Effective mass along ∇z from the ground state's density, in a tetragonal lattice with space group P4̄b2

In the infinite continuum, H = −∇² + (∇²√ρ)/√ρ has ground state √ρ, where

ρ = 1 + 0.1 C₁ − 0.2 C₂ − 0.3 C₃
C₁ = cos z
C₂ = cos 2x sin z − cos 2y sin z
C₃ = sin 2x sin y − sin x sin 2y

The coordinates are the phases of the reciprocal basis vectors, in which ∇² = ∂x² + ∂y² + 0.75∂z². For small k along ∇z the lowest band is φ|k|². Bound φ = m/m*, which is also a mean-field condensate's superfluid fraction at this density.

Bounds are rounded outwards (lower ones down, upper ones up). Percentages come from the printed numbers.

For periodic u, the state √ρ exp(iκ(z + u)) has energy κ²J, where J = ⟨ρ|∇(z + u)|²⟩ is a mean over the cell. The best u is exact to order κ², so φ = min J/0.75. Subdividing the cell proves 0.37 ≤ ρ ≤ 1.63, so φ ≥ 0.37. By Cauchy–Schwarz, any conserved current also gives a lower bound. A uniform one gives φ ≥ 1/⟨1/ρ⟩ ≥ 0.91, and straight streamlines (Leggett) the mean of each line's harmonic mean, φ ≥ 0.97. At fixed z, ρ averages to 1 + 0.1 cos z, so the best u(z) gives the harmonic mean of that, φ ≤ 0.9950.

Any u has a residual r = ∇·ρ∇(z + u), and correcting it would lower J by exactly ⟨r (−∇·ρ∇)⁻¹ r⟩. Replacing ρ there by its extremes puts the minimum between J − R/0.37 and J − R/1.63, where R = ⟨r (−∇²)⁻¹ r⟩. These eleven waves are needed, with −∇²f = tf:

wave | t | mean square
f₁ = sin z | 0.75 | 1/2
f₂ = cos 2x cos z − cos 2y cos z | 4.75 | 1/2
f₃ = sin 2z | 3 | 1/2
f₄ = cos 2x − cos 2y | 4 | 1
f₅ = sin 2x sin y cos z + sin x sin 2y cos z | 5.75 | 1/4
f₆ = sin 2x sin y sin z − sin x sin 2y sin z | 5.75 | 1/4
f₇ = cos 2x cos 2z − cos 2y cos 2z | 7 | 1/2
f₈ = cos 2x cos 2y sin 2z | 11 | 1/8
f₉ = sin 3x sin 2y cos z + sin 2x sin 3y cos z | 13.75 | 1/4
f₁₀ = sin 4x sin y cos z + sin x sin 4y cos z | 17.75 | 1/4
f₁₁ = cos 4x sin 2z + cos 4y sin 2z | 19 | 1/2

∇z·∇C₁ = −0.75 f₁, ∇z·∇C₂ = 0.75 f₂ and ∇z·∇C₃ = 0. So u = 0 has r = −0.075 f₁ − 0.15 f₂ and R = 0.075²×(1/2)/0.75 + 0.15²×(1/2)/4.75 ≈ 0.006118, giving 0.9779 ≤ φ ≤ 0.9950. Next vary u in f₁ and f₂.

−∇·(C₁∇f₁) = (3/4) f₃
−∇·(C₂∇f₁) = −(3/4) f₇
−∇·(C₃∇f₁) = (3/4) f₆
−∇·(C₁∇f₂) = 2 f₄ + (11/4) f₇
−∇·(C₂∇f₂) = (3/4) f₃ − (11/2) f₈ + (19/8) f₁₁
−∇·(C₃∇f₂) = (11/8) f₅ − (27/8) f₉ + (35/8) f₁₀

With coefficients c₁ and c₂, J = 0.75 + 0.075 c₁ + 0.15 c₂ + 0.375 c₁² + 2.375 c₂². Near its minimum, u = −0.1 f₁ − 0.03 f₂ has J ≈ 0.743888 and
r = −0.0075 f₂ + 0.003 f₃ + 0.006 f₄ − 0.012375 f₅ − 0.0225 f₆ + 0.02325 f₇ + 0.033 f₈ + 0.030375 f₉ − 0.039375 f₁₀ − 0.01425 f₁₁.
Then R ≈ 0.000140 (its largest parts being 28% from f₇, 16% from f₆ and 16% from f₁₀), so 0.99134 ≤ φ ≤ 0.99174. The best u has the symmetry of ∇z·∇ρ, and all such waves up to a cutoff give:

symmetrized waves in u | J/0.75 ≤ | φ ≥ | φ ≤ | width/(1 − φ) | time
6 with t ≤ 4.75 | 0.99183 | 0.99134 | 0.99172 | 4.5% | 1 ms
15 with t ≤ 8 | 0.99174 | 0.99149 | 0.99168 | 2.3% | 0.8 ms
33 with t ≤ 14.75 | 0.99169 | 0.99155 | 0.99166 | 1.3% | 1 ms
73 with t ≤ 23.75 | 0.9916360 | 0.9916249 | 0.9916335 | 0.10% | 2 ms
163 with t ≤ 41 | 0.99163152 | 0.99163059 | 0.99163131 | 0.0086% | 8 ms
362 with t ≤ 70.75 | 0.99163114 | 0.99163107 | 0.99163113 | 0.00072% | 29 ms

So 1.00843949 ≤ m*/m ≤ 1.00843957. Second order in ρ − 1 gives 1 − 0.006118/0.75, which is provably too high, by about 2.5% of 1 − φ. Along ∇x, φ lies in [0.96757, 0.96759], so that direction is heavier.

Changing the modulation gives:

ρ | second order | certified φ
1 + 0.05 C₁ − 0.1 C₂ − 0.15 C₃ | 0.99796 | [0.99794, 0.99795]
1 − 0.2 C₂ − 0.3 C₃ | 0.99684 | [0.99673, 0.99674]
1 + 0.1 C₁ − 0.3 C₃ | 0.99500 | [0.99495, 0.99496]
1 + 0.1 C₁ − 0.2 C₂ | 0.99184 | [0.99174, 0.99175]